Ground state of 20 particles with the Riesz repulsion 1/r² on a sphere under gravity

20 identical classical particles lie on the sphere ρ² + z² = 1, each with the energy U = 5(1 + z) (ρ is the distance from the z axis). Each of the 190 pairs adds v = 1/r², with r the straight-line distance. Enclose the lowest energy E₀ over all configurations.

Bounds are rounded outwards (lower ones down, upper ones up). Gaps come from the printed bounds.

The tangent in r² at r = 1.45 gives v ≥ 0.95124 − 0.22622r² (rounded outwards). All points lie in a ball of squared radius 1, so Σ_pairs r² ≤ 400, while U ≥ 0, and E₀ ≥ 90.

The best of 600 numerical descents (point group Cs), with its particles grouped by place on the meridian, and with distances and energies from the unrounded positions:
particles | ρ | z | azimuths φ (°) | nearest r | ΣU | Σv within
1 | 0.573 | 0.819 | 310 | 0.86 | 9.10 | 0
3 | 0.74 to 0.78 | 0.63 to 0.67 | 46 130 215 | 0.85 to 0.88 | 24.88 | 2.38
5 | 0.99 to 1 | 0.07 to 0.12 | 0 89 171 260 310 | 0.74 to 0.77 | 27.48 | 5.96
2 | 0.985 | −0.175 | 43 218 | 0.71 | 8.25 | 0.26
1 | 0.944 | −0.329 | 130 | 0.74 | 3.36 | 0
4 | 0.79 to 0.85 | −0.62 to −0.53 | 85 175 282 338 | 0.68 to 0.7 | 8.50 | 4.31
2 | 0.642 | −0.767 | 29 231 | 0.683 | 2.33 | 0.63
2 | 0.32 to 0.35 | −0.95 to −0.94 | 130 310 | 0.672 | 0.58 | 2.22
Pairs between rows add 126.03. The total, verified and rounded up, gives E₀ ≤ 226.27.

Let K(x, x′) = Σ_m K_m(s, s′) cos m(φ − φ′), s being the place on the meridian. If each K_m is a positive semidefinite form in a few functions of s, then Σ_ij K, with i = j included, is a sum of squares. Subtracting it and sharing the one-body terms among the pairs gives E₀ ≥ 190 min [v − 2K(x, x′) + W(x) + W(x′)] with W = [U − K(x, x)]/19. With functions adapted to the trial configuration above, a semidefinite program picks K at sampled positions, and the minimum is then bounded rigorously on small cells that cover all positions. Its dual, the relaxed optimum, is a pair distribution that no configuration need have. The table gives its (uncertified) particle count and mean z in zones cut midway between the rows above. Gaps are relative to 20a|v′(a)| = 76.1, with a = 0.725 the median nearest distance.
functions for m = 0, 1, … | relaxed optimum | lower bound | gap | seconds
4 3 1 | 0.43 at 0.93, 4.11 at 0.45, 0.96 at 0.28, 0.04 at −0.19, 0.18 at −0.41, 12.64 at −0.59, 1.39 at −0.77, 0.25 at −0.93 | 192.1 | 45% | 6.1
6 4 3 1 1 | 0.1 at 0.86, 5.61 at 0.48, 0.92 at 0.16, 0.05 at −0.22, 2.03 at −0.39, 9.26 at −0.53, 0.14 at −0.76, 1.89 at −0.97 | 210.8 | 20% | 6.6
8 6 5 4 3 1 1 | 1.04 at 0.93, 3.02 at 0.54, 3.03 at 0.24, 2.11 at −0.16, 3.79 at −0.35, 2.55 at −0.52, 2.48 at −0.81, 1.98 at −0.92 | 223.79 | 3.3% | 7.2
11 9 7 6 6 5 4 2 1 1 | 1.36 at 0.86, 2.76 at 0.57, 4.12 at 0.15, 2.32 at −0.15, 1.74 at −0.34, 3.56 at −0.56, 2.01 at −0.77, 2.13 at −0.92 | 225.54 | 0.96% | 6.4
13 12 11 10 9 8 7 6 5 4 3 1 1 | 1.42 at 0.86, 2.76 at 0.56, 3.92 at 0.16, 2.52 at −0.15, 1.68 at −0.34, 3.47 at −0.56, 2.2 at −0.77, 2.03 at −0.93 | 225.59 | 0.89% | 13

A harmonic costs nothing on a thin ring where its own sum vanishes. On the trial's largest row, the unrounded angles give Σ_ij cos m(φ − φ′) = 0.61, 0.86, 0.15, 7.93, 4.38, 1.44, 5.45, 18.31, 0.85, 0.53, 0.75, 2.09 for m = 1 to 12. Of the best kernel's gap of 0.68 (with shares from unrounded values), 32% is the trial's Σ_ij K, led by m = 6 (9%), m = 3 (7%), m = 1 (4%) and m = 5 (4%). Passing from sampled positions to whole cells loses 19%, and the rest is pairs above the minimum.

The number n of particles with z > cos(21π/32) ≈ −0.471 is 12 in the trial and 13.01 in the best kernel's relaxed optimum. Adding up the table's zones by their means would give 12.30, but the cut runs through a zone. Once n is fixed, pairs with two, one or no particles there can have separate minima. For n = 12 a new kernel gives 66 × 1.18736 + 96 × 1.18716 + 28 × 1.18707 ≥ 225.57. One more kernel is made for n = 0 to 11 together and one for n = 13 to 20 together (19 s in all), and each n takes the best bound from any kernel, the earlier ones included:
n | E, at least
0 to 3 | 225.60
4 to 20 | 225.59
No value of n is ruled out. In all, 225.59 ≤ E₀ ≤ 226.27, a gap of 0.89% against the tangent's 179%.